The ground-state spin of Ni₁₄ as a 14-site fragment of the face-centred cubic lattice

All 14 sites are Ni²⁺ (s = 1). H = Σ J Sᵢ·Sⱼ over 23 bonds (model values, cm⁻¹):
J = 10 on 1–2, 1–3, 2–3, 3–4, 4–6, 4–7, 4–8, 4–9, 4–11, 5–7, 5–9, 6–8, 6–10, 6–11, 7–9, 7–11, 8–10, 8–11, 9–11, 11–12, 12–13, 12–14, 13–14
Without diagonalizing, which total spin from 0 to 14 has the least energy E(S)? M is the total Sᶻ.

Bounds are rounded outwards (lower ones down, upper ones up). Differences and the percentage come from the printed bounds.

Lieb–Mattis fails on the loop 1–2–3–1, with its 3 antiferromagnetic bonds. A best collinear state turns 3, 6, 7, 8, 9, 12 down and frustrates 1–2, 4–11, 6–8, 7–9, 13–14, for an energy −230 + 2×50 = −130 and |M| = 2. Others tie with it at |M| = 0. A matrix-product state certifies E(0) ≤ −196.2. Any sector with a lower bound above that is out.

Split H − 20M into solvable pieces, whose minima add up to a lower bound. S(A) sums the spins on the sites A, and a ⊗ b → c gives the sizes of two spins and of their sum. M′ is a piece's own M:
  10 S₃·S₄ is least at 1 ⊗ 1 → 0: 10×(−2) = −20; likewise S₁₁·S₁₂
  −10 S₄·S₁₁ is least at 1 ⊗ 1 → 2: 10×(−1) = −10
  10 S₅·S₇ − 10M′ is least at 1 ⊗ 1 → 0: 10×(−2) − 10×0 = −20; likewise S₅·S₉, S₆·S₁₀ and S₈·S₁₀
  5 S(1,2,3)² − 20M′ is least at spin 1: 5×2 − 20×1 = −10; likewise S(12,13,14)²
  5 S(4,6,8,11)² − 10M′ is least at spin 0: 5×0 − 10×0 = 0; likewise S(4,7,9,11)²
Bonds in several pieces get their full J: 2×10 − 10 = 10 on 4–11 (and bonds equivalent by symmetry). The pieces' fields total 20 on 1, 2, 3, 12, 13, 14; 2×10 = 20 on 4…11. Subtract the squares' s(s+1) terms, 140. The sum is −2×20 − 10 − 4×20 − 2×10 − 140 = −290, so at M = S, E(S) ≥ −290 + 20S. That reaches −196.2 at S ≈ 4.69, and excludes S ≥ 5.

A moment bound minimizes ⟨H⟩ requiring only ⟨O†O⟩ ≥ 0 for spin polynomials O of a given degree (at degree 3, scalars and vectors on connected sites), and that S² acts as S(S+1) in the moments used. Optimality adds two facts about a sector's lowest state: ⟨[H, Sᵢ·Sⱼ×Sₖ]⟩ = 0, and ⟨[O, [H, O]]⟩ ≥ 0 for O = Σ c Sᵢ·Sⱼ. Certified bounds on E(S) (costs are for S = 0), with a dash where one wasn't run:
S | multiplets | degree 1 (21 moments, <0.1 s) ≥ | degree 2 (470, 0.4 s) ≥ | + optimality (470, 0.5 s) ≥ | + degree 3 (1212, 2 s) ≥ | trial ≤
0 | 30,537 | −280.01 | −197.19 | −196.97 | −196.27 | −196.20
1 | 83,097 | −277.15 | −195.04 | −194.71 | −192.99 | −192.00
2 | 113,841 | −271.43 | −188.27 | – | – | –
3 | 118,482 | −262.85 | −178.03 | – | – | –
4 | 102,102 | −251.40 | −164.52 | – | – | –
The spins not listed are already excluded.

Degree 1 removes none; degree 2 removes S = 1 to 4. E(0) is enclosed to 0.07 cm⁻¹ (0.036% of 196.2). So the ground state has S = 0. The lowest level of another spin lies between −192.99 + 196.2 = 3.21 and −192 + 196.27 = 4.27 cm⁻¹ higher.

Uncertified, symmetrized ⟨Sᵢ·Sⱼ⟩ at S = 0 in the last relaxation (trial state in brackets), for one bond of each symmetry class: −1.00 (−1.00) on 1–2, −0.90 (−0.90) on 1–3, −0.98 (−0.98) on 3–4, −1.16 (−1.16) on 4–6, 0.91 (0.91) on 4–11, −1.43 (−1.43) on 5–7, 1.00 (1.00) on 6–8.